Weighted cluster bounds for the spinless t–V model on the zigzag ladder at n = 1/2

Spinless fermions move on an infinite one-dimensional lattice. The bonds are of two types:
  α (first neighbours): j–(j+1), with t = 1, V = −0.5
  β (second neighbours): j–(j+2), with t = 0.8, V = −0.4
Each site has four bonds.

  H = Σ_bonds [−t T_ij + V q_i q_j],

with T_ij = c†_i c_j + h.c. and q_i = n_i − ½. There are n = 1/2 fermions per site, and e is the ground-state energy per site. How well do clusters of 2 to 14 sites bound e from below?

Bounds are rounded outwards (lower ones down, upper ones up), and a tiny safety margin can shift even round values. Unless stated otherwise, gaps and percentages come from the printed numbers.

Single bonds. First write H as a sum of two-site operators h.
  α, 1 per cell: h = −T_12 − 0.5 q_1 q_2. With N = 0 to 2 fermions the lowest levels are −0.125, −0.875 and −0.125.
  β, 1 per cell: h = −0.8 T_12 − 0.4 q_1 q_2. The levels are −0.1, −0.7 and −0.1.
The minima add, so e ≥ −0.875 − 0.7 = −1.5750.

Upper bounds come from trial states. Uncorrelated sites, filled at random, have energy 0. A Hartree–Fock state with about equal densities on all sites gives e ≤ −0.6733. Matrix-product states of bond dimension 16, 40 and 100 give e ≤ −0.6745, −0.6768 and −0.6772. A gap is the distance from a lower bound to −0.6772, relative to the energy 0.6772 gained over the uncorrelated sites.

Anderson's clusters. Averaging a ground state over the lattice's symmetries keeps its energy and gives equivalent terms equal means. So if a cluster operator h has the same total coefficient, for each type of term, as one cell of H − μ Σ q_i, then e = ⟨h⟩, which is at least the lowest level λ of h over all sectors of particle number. Each bound has its own best μ, and a cluster's means refer to a mixture of the lowest states of h with the right density. The table gives the lower bound on e when each total is shared equally, and when the shares are optimized.
row | sites | shape | bonds | largest sector | equal weights | optimized | gap | seconds
(a) | 0 1 2 | triangle | 2α 1β | 3 | −0.9161 | −0.9084 | 34% | <0.1
(b) | 0 1 2 3 | two triangles | 3α 2β | 6 | −0.8490 | −0.7842 | 16% | <0.1
(c) | 0 1 2 3 4 | three triangles | 4α 3β | 10 | −0.8026 | −0.7621 | 13% | <0.1
(d) | 0 1 2 3 4 5 | four triangles | 5α 4β | 20 | −0.7557 | −0.7301 | 7.8% | 0.1
(e) | 0 1 2 3 4 5 6 | five triangles | 6α 5β | 35 | −0.7484 | −0.7172 | 5.9% | 0.2
(f) | 0 1 2 3 4 5 6 7 | six triangles | 7α 6β | 70 | −0.7484 | −0.7162 | 5.8% | 0.3
(g) | 0 1 2 3 4 5 6 7 8 | seven triangles | 8α 7β | 126 | −0.7306 | −0.7042 | 4.0% | 0.4
(h) | 0 1 2 3 4 5 6 7 8 9 | eight triangles | 9α 8β | 252 | −0.7301 | −0.6986 | 3.2% | 0.8
(i) | 0 1 2 3 4 5 6 7 8 9 10 11 | ten triangles | 11α 10β | 924 | −0.7203 | −0.6922 | 2.2% | 2
(j) | 0 1 2 3 4 5 6 7 8 9 10 11 12 13 | twelve triangles | 13α 12β | 3432 | −0.7084 | −0.6881 | 1.6% | 10
Optimized, (g) with 9 sites beats every equal-weight row.

Number the sites as listed, from 1. Row (a) has bonds α 12 23, β 13. Its optimized weights, at μ = 1.367, round to
  h = −(T_12 + T_23)/2 − 0.8 T_13 − 0.5(q_1 q_2 + q_2 q_3)/2 − 0.4 q_1 q_3 − 0.95(q_1 + q_3)/2 − 0.417 q_2.
With 0, 1, 2, … fermions the lowest levels are about 0.46, −0.908, −0.909, −0.909. The proved minimum gives e ≥ −0.9086. A separate certificate, not shown, has less rounded coefficients, and its own minimum over all particle numbers gives −0.9084.

Row (c) has bonds α 12 23 34 45, β 13 24 35. Its optimized weights, at μ = 0.373, round to
  h = −0.3(T_12 + T_45)/2 − 0.7(T_23 + T_34)/2 − 0.483(T_13 + T_35)/2 − 0.317 T_24 − 0.078(q_1 q_2 + q_4 q_5)/2 − 0.422(q_2 q_3 + q_3 q_4)/2 − 0.359(q_1 q_3 + q_3 q_5)/2 − 0.041 q_2 q_4 + 0.095(q_1 + q_5)/2 − 0.229(q_2 + q_4)/2 − 0.239 q_3.
The levels are about −0.04, −0.762, −0.762, −0.762, −0.57, −0.41. The proved minimum gives e ≥ −0.7622. A separate certificate with less rounded coefficients gives −0.7621.

Row (d) has bonds α 12 23 34 45 56, β 13 24 35 46. Its optimized weights, at μ = 0.55, round to
  h = −0.22(T_12 + T_56)/2 − 0.47(T_23 + T_45)/2 − 0.31 T_34 − 0.29(T_13 + T_46)/2 − 0.51(T_24 + T_35)/2 − 0.3(q_2 q_3 + q_4 q_5)/2 − 0.2 q_3 q_4 − 0.04(q_1 q_3 + q_4 q_6)/2 − 0.36(q_2 q_4 + q_3 q_5)/2 − 0.07(q_1 + q_6)/2 − 0.13(q_2 + q_5)/2 − 0.35(q_3 + q_4)/2.
The levels are about 0.05, −0.57, −0.730, −0.731, −0.729, −0.59, −0.50. The proved minimum gives e ≥ −0.7308. A separate certificate with less rounded coefficients gives −0.7301.

Row (g) has bonds α 12 23 34 45 56 67 78 89, β 13 24 35 46 57 68 79. In its certificate, at μ = 0.48, h is the sum over rows of the coefficient times the average of the operators.
operators | equal share | mean at equal shares (uncertified) | optimized coefficient, rounded
T_ij on α bonds, total −1:
  T_12, T_89 | 1/4 | 0.55 | −0.09
  T_23, T_78 | 1/4 | 0.44 | −0.19
  T_34, T_67 | 1/4 | 0.37 | −0.32
  T_45, T_56 | 1/4 | 0.35 | −0.4
T_ij on β bonds, total −0.8:
  T_13, T_79 | 2/7 | 0.42 | −0.12
  T_24, T_68 | 2/7 | 0.43 | −0.2
  T_35, T_57 | 2/7 | 0.44 | −0.31
  T_46 | 1/7 | 0.37 | −0.17
q_i q_j on α bonds, total −0.5:
  q_1 q_2, q_8 q_9 | 1/4 | −0.07 | −0.02
  q_2 q_3, q_7 q_8 | 1/4 | −0.04 | −0.1
  q_3 q_4, q_6 q_7 | 1/4 | −0.03 | −0.17
  q_4 q_5, q_5 q_6 | 1/4 | −0.02 | −0.21
q_i q_j on β bonds, total −0.4:
  q_1 q_3, q_7 q_9 | 2/7 | −0.04 | −0.05
  q_2 q_4, q_6 q_8 | 2/7 | −0.04 | −0.11
  q_3 q_5, q_5 q_7 | 2/7 | −0.04 | −0.16
  q_4 q_6 | 1/7 | −0.01 | −0.08
q_i, total −0.48:
  q_1, q_9 | 2/9 | 0.10 | −0.01
  q_2, q_8 | 2/9 | −0.05 | −0.05
  q_3, q_7 | 2/9 | −0.08 | −0.14
  q_4, q_6 | 2/9 | 0.02 | −0.18
  q_5 | 1/9 | 0.01 | −0.1
The levels are about 0.01, −0.46, −0.65, −0.705, −0.705, −0.704, −0.671, −0.64, −0.53, −0.47. The proved minimum gives e ≥ −0.7049. A separate certificate with less rounded coefficients gives −0.7042. Equal weights let ⟨T_12⟩ exceed ⟨T_45⟩ by 0.20, and the optimum brings both to about 0.37.

Reweighting (g) gains 0.0264, or 49% of its gap at equal weights. By the unrounded bounds of separate runs, reweighting only T_ij gives 32% of that gain, only q_i gives 31% and only q_i q_j gives 15%. Reweighting all but T_ij gives 44%, all but q_i gives 35% and all but q_i q_j gives 93%.

The gap 0.0270 of (g) splits among the terms of H by the difference of their uncertified means:
term | coefficient per site | mean in the bound | in the best trial state | part of the gap
T_ij on α bonds | −1 | 0.3701 | 0.3944 | −0.0243
T_ij on β bonds | −0.8 | 0.4566 | 0.3866 | 0.0560
q_i q_j on α bonds | −0.5 | −0.0272 | −0.0304 | 0.0016
q_i q_j on β bonds | −0.4 | −0.0442 | −0.0280 | −0.0065
These approximate parts add up to 0.0268.

Result: −0.6881 ≤ e ≤ −0.6772, a gap of 1.6%. The lower bound comes from row (j), by a separate certificate that is not shown.